Casimir inequalities for a spin-(½, 5/2, ½) Heisenberg strip with three sites and six squares per cell

Each cell n ∈ ℤ has spins aₙ, bₙ and cₙ of lengths ½, 5/2 and ½ (ħ = 1), and

H = Σₙ [aₙ·bₙ + aₙ·cₙ + aₙ·aₙ₊₁ + bₙ·bₙ₊₁ + bₙ·cₙ₊₁ + cₙ·bₙ₊₁].

Bound the ground-state energy per cell, e, in exact rationals by adding angular momenta.

Bounds and percentage ranges are rounded outwards (lower ends down, upper ends up). The gap and percentages come from the printed bounds.

Averaged over n, let x = ⟨aₙ·bₙ⟩, y = ⟨aₙ·cₙ⟩, z = ⟨aₙ·aₙ₊₁⟩, u = ⟨bₙ·bₙ₊₁⟩ and v = ⟨bₙ·cₙ₊₁ + cₙ·bₙ₊₁⟩/2, so that e = x + y + z + u + 2v. A block here is two groups of spins, with one coupling inside each and one between them. The pairs in a group of total length A add up to [A(A + 1) − Σs(s + 1)]/2, and groups of lengths A ≥ B have a scalar product in [−B(A + 1), AB]. A block's lowest level, averaged over its images under the lattice's symmetries, is a linear inequality on the means, and a linear program combines these.

Single bonds give x ≥ −7/4, y ≥ −3/4, z ≥ −3/4, u ≥ −35/4 and v ≥ −7/4, so e ≥ −7/4 − 3/4 − 3/4 − 35/4 − 7/2 = −31/2 = −15.5.

Blocks of three spins:
- a₁·(b₁ + c₁) ≥ −½×(3 + 1), so x + y ≥ −2 (the last optimum had −5/2).
- a₂·(a₁ + a₃) ≥ −½×(1 + 1), so z ≥ −1/2 (was −3/4).
- b₂·(b₁ + b₃) ≥ −5/2×(5 + 1), so u ≥ −15/2 (was −35/4).
- c₂·(b₁ + b₃) ≥ −½×(5 + 1), so v ≥ −3/2 (was −7/4).
Then e = (x + y) + z + u + 2v ≥ −2 − 1/2 − 15/2 − 3 = −13. An optimal point is x = −3/2, y = −1/2, z = −1/2, u = −15/2, v = −3/2.

Blocks of four spins:
- a₂·(a₁ + b₂ + a₃) ≥ −½×(7/2 + 1), so x + 2z ≥ −9/4 (was −5/2).
- b₂·(b₁ + a₂ + b₃) ≥ −5/2×(11/2 + 1), so x + 2u ≥ −65/4 (was −33/2).
- c₂·(b₁ + a₂ + b₃) ≥ −½×(11/2 + 1), so y + 2v ≥ −13/4 (was −7/2).
Then e = (1/2)(x + 2z) + (1/2)(x + 2u) + (y + 2v) ≥ −9/8 − 65/8 − 13/4 = −25/2 = −12.5. An optimal point is x = −17/12, y = −5/12, z = −5/12, u = −89/12, v = −17/12.

Blocks of five spins:
- a₂·(a₁ + b₂ + c₂ + a₃) ≥ −½×(4 + 1), so x + y + 2z ≥ −5/2 (was −8/3).
- b₂·(b₁ + c₁ + a₂ + b₃) ≥ −5/2×(6 + 1), so x + 2u + v ≥ −35/2 (was −53/3).
Then e = (1/4)(x + y + 2z) + (1/4)(x + 2z) + (1/2)(x + 2u + v) + (3/4)(y + 2v) ≥ −5/8 − 9/16 − 35/4 − 39/16 = −99/8 = −12.375. An optimal point is x = −7/4, y = −1/4, z = −1/4, u = −57/8, v = −3/2.

Blocks of six spins:
- b₂·(b₁ + c₁ + a₂ + b₃ + c₃) ≥ −5/2×(13/2 + 1), so x + 2u + 2v ≥ −75/4 (was −19).
Then e = (1/2)(x + y + 2z) + (1/2)(x + 2u + 2v) + (1/2)(y + 2v) ≥ −5/4 − 75/8 − 13/8 = −49/4 = −12.25. An optimal point is x = −7/4, y = −1/4, z = −1/4, u = −7, v = −3/2.

All two-group blocks of up to six among nine consecutive spins (ordered a₁, b₁, c₁, a₂, …), with 18 unknowns, stay at −49/4.

From above, take products of blocks in which two groups at full length are coupled to their least total spin. The projection theorem gives the moments, and a bond between blocks has their product. Periods of 1, 2 and 3 cells were searched.
- Single spins, repeated every two cells: point a₁, b₂, c₂ up and b₁, c₁, a₂ down. Then x = −5/4, y = −1/4, z = −1/4, u = −25/4 and v = −5/4, so e ≤ −21/2 = −10.5.
- Pairs: nothing lower was found.
- Up to four spins: nothing lower was found.

Numerically, weighted clusters of 9 spins certify e ≥ −12.175 (0.5 s for the best cluster tried), and a matrix-product state of bond dimension 32 certifies e ≤ −11.766 (2 s). The gap between the rational bounds −49/4 and −21/2 is 1.75, about 15% of |e| ≈ 11.766. By the numerical bounds, the rational lower bound's own error is 4 to 28% of that gap.

The matrix-product state has x = −1.464, y = −0.301, z = −0.303, u = −6.898 and v = −1.400 (uncertified). Its excess over −49/4, which includes its own error, is the sum of each inequality's slack times its multiplier:

inequality | slack | multiplier | product
x + y + 2z ≥ −5/2 | 0.129 | 1/2 | 0.065
x + 2u + 2v ≥ −75/4 | 0.690 | 1/2 | 0.345
y + 2v ≥ −13/4 | 0.149 | 1/2 | 0.075

These products, from the rounded means, add up to 0.485.

With coupling J on the v bonds, e = x + y + z + u + 2Jv. The inequalities above give:

J | optimal x, y, z, u, v | e ≥
0 to 1 | −5/4, −3/4, −1/4, −15/2, −5/4 | −39/4 − (5/2)J
1 to 4 | −7/4, −1/4, −1/4, −7, −3/2 | −37/4 − 3J